Certified correlations of a spin-½ Heisenberg strip with four sites, one hexagon, one octagon and one pendant spin per cell

Each cell n ∈ ℤ has spins aₙ, bₙ, cₙ and dₙ of length ½ (ħ = 1), and

H = Σₙ [aₙ·bₙ + 0.75 (aₙ·aₙ₊₁ + bₙ·cₙ) + cₙ·dₙ + cₙ·cₙ₊₁].

Bound the mean of O = cₙ·dₙ, averaged over n, in every ground state, and then other correlations.

Bounds, including those on probabilities, are rounded outwards (lower ones down, upper ones up). Widths and probabilities come from the printed bounds.

The spectrum of O runs from −0.75 to 0.25. A matrix-product state of bond dimension χ = 48 has energy at most U = −1.7502 per cell. A ground state of H is a trial state for H + tΣₙO, so if that operator's energy is at least L(t), then t⟨O⟩ ≥ L(t) − U.

For t = 2, that operator is the sum of the translates of

K = 0.75 a₂·b₂ + 0.25 a₃·b₃ + 0.75 a₂·a₃ + 0.75 b₂·c₂ + 0.25 c₁·d₁ + 2.75 c₂·d₂ + 0.5 c₁·c₂ + 0.5 c₂·c₃.

The lowest sectors of K begin at −3.214 for total spin ½, −3.055 for 3/2 and −2.827 for 5/2. So ⟨O⟩ ≥ (−3.214 + 1.7502)/2 ≥ −0.732.

For t = −1, take

K = 0.5 a₁·b₁ + 0.5 a₂·b₂ + 0.75 a₁·a₂ + 0.375 b₁·c₁ + 0.375 b₂·c₂ + c₁·c₂.

The cluster also holds d₁, which this operator leaves free but the sectors count. The sectors of K begin at −1.720 for total spin ½, −1.432 for 3/2, −0.375 for 5/2 and 0.875 for 7/2. The lowest is a root of 128λ³ + 224λ² − 30λ − 63. So ⟨O⟩ ≤ (−1.720 + 1.7502)/(−1) ≤ −0.030.

Averaged over translations, any state's density matrix on the consecutive sites a₁, b₁, c₁, d₁, a₂, b₂, c₂, d₂, a₃, b₃, c₃ (written a₁…c₃) has equal marginals on its first and last seven spins. Minimizing the energy over all such matrices, at round values of t picked with hindsight from the optimization below, gives:

t | L(t) | ⟨O⟩
−1 | −1.427 | ≤ −0.323
−0.5 | −1.549 | ≤ −0.402
−0.2 | −1.6821 | ≤ −0.340
0.5 | −2.093 | ≥ −0.686
1 | −2.431 | ≥ −0.681
2 | −3.143 | ≥ −0.697

With t optimized for each side, and shown rounded, the interval closes as follows. Each row rests on separate certificates, which are not printed. Widths are fractions of the operator's spectral range.

best cluster tried of each length, by L(0) | L(0) | best t (lower, upper) | ⟨O⟩ | width | time
a₁…c₂ | −1.976 | 4.3, −0.934 | −0.738 to −0.031 | 71% | 0.08 s
a₁…d₂ | −1.973 | 4.24, −0.933 | −0.738 to −0.031 | 71% | 0.1 s
c₁…c₃ | −1.869 | 2.4, −0.7368 | −0.730 to −0.265 | 47% | 0.2 s
d₁…a₄ | −1.825 | 0.89, −0.588 | −0.682 to −0.148 | 53% | 0.7 s
a₁…c₃ | −1.788 | 0.78, −0.46 | −0.679 to −0.403 | 28% | 3 s

Without any U, a₁…c₃ allows −0.75 to 0.25; with U = −1.12499 (χ = 1), −0.75 to 0.247; with U = −1.57 (χ = 2), −0.75 to −0.153; with U = −1.689 (χ = 4), −0.727 to −0.301; with U = −1.733 (χ = 8), −0.697 to −0.370.

The same method bounds other means. The last two columns, from the density matrix that gives L(0) and from the trial state, are uncertified.

operator | spectral range | proved on a₁…c₃ | width | at L(0) | trial state
aₙ·bₙ | 1 | −0.709 to −0.431 | 28% | −0.594 | −0.615
aₙ·aₙ₊₁ | 1 | −0.385 to −0.096 | 29% | −0.253 | −0.210
bₙ·cₙ | 1 | −0.380 to −0.072 | 31% | −0.231 | −0.221
cₙ·dₙ | 1 | −0.679 to −0.403 | 28% | −0.557 | −0.587
cₙ·cₙ₊₁ | 1 | −0.387 to −0.135 | 25% | −0.274 | −0.224
dₙ·aₙ₊₁ | 1 | −0.014 to 0.214 | 23% | 0.132 | 0.105
aₙ·cₙ | 1 | 0.047 to 0.223 | 18% | 0.155 | 0.151
bₙ·dₙ | 1 | 0.046 to 0.236 | 19% | 0.173 | 0.167
cₙ·aₙ₊₁ | 1 | −0.244 to 0.007 | 25% | −0.124 | −0.098

These averages over n have consequences. The spins aₙ and bₙ are entangled for at least some n, as −0.431 < −0.25, the limit for separable states, and form a singlet with mean probability 68.1 to 95.9%. The spins cₙ and dₙ are entangled for at least some n, as −0.403 < −0.25, and form a singlet with mean probability 65.3 to 92.9%. The signs of ⟨dₙ·aₙ₊₁⟩ and ⟨cₙ·aₙ₊₁⟩ stay open.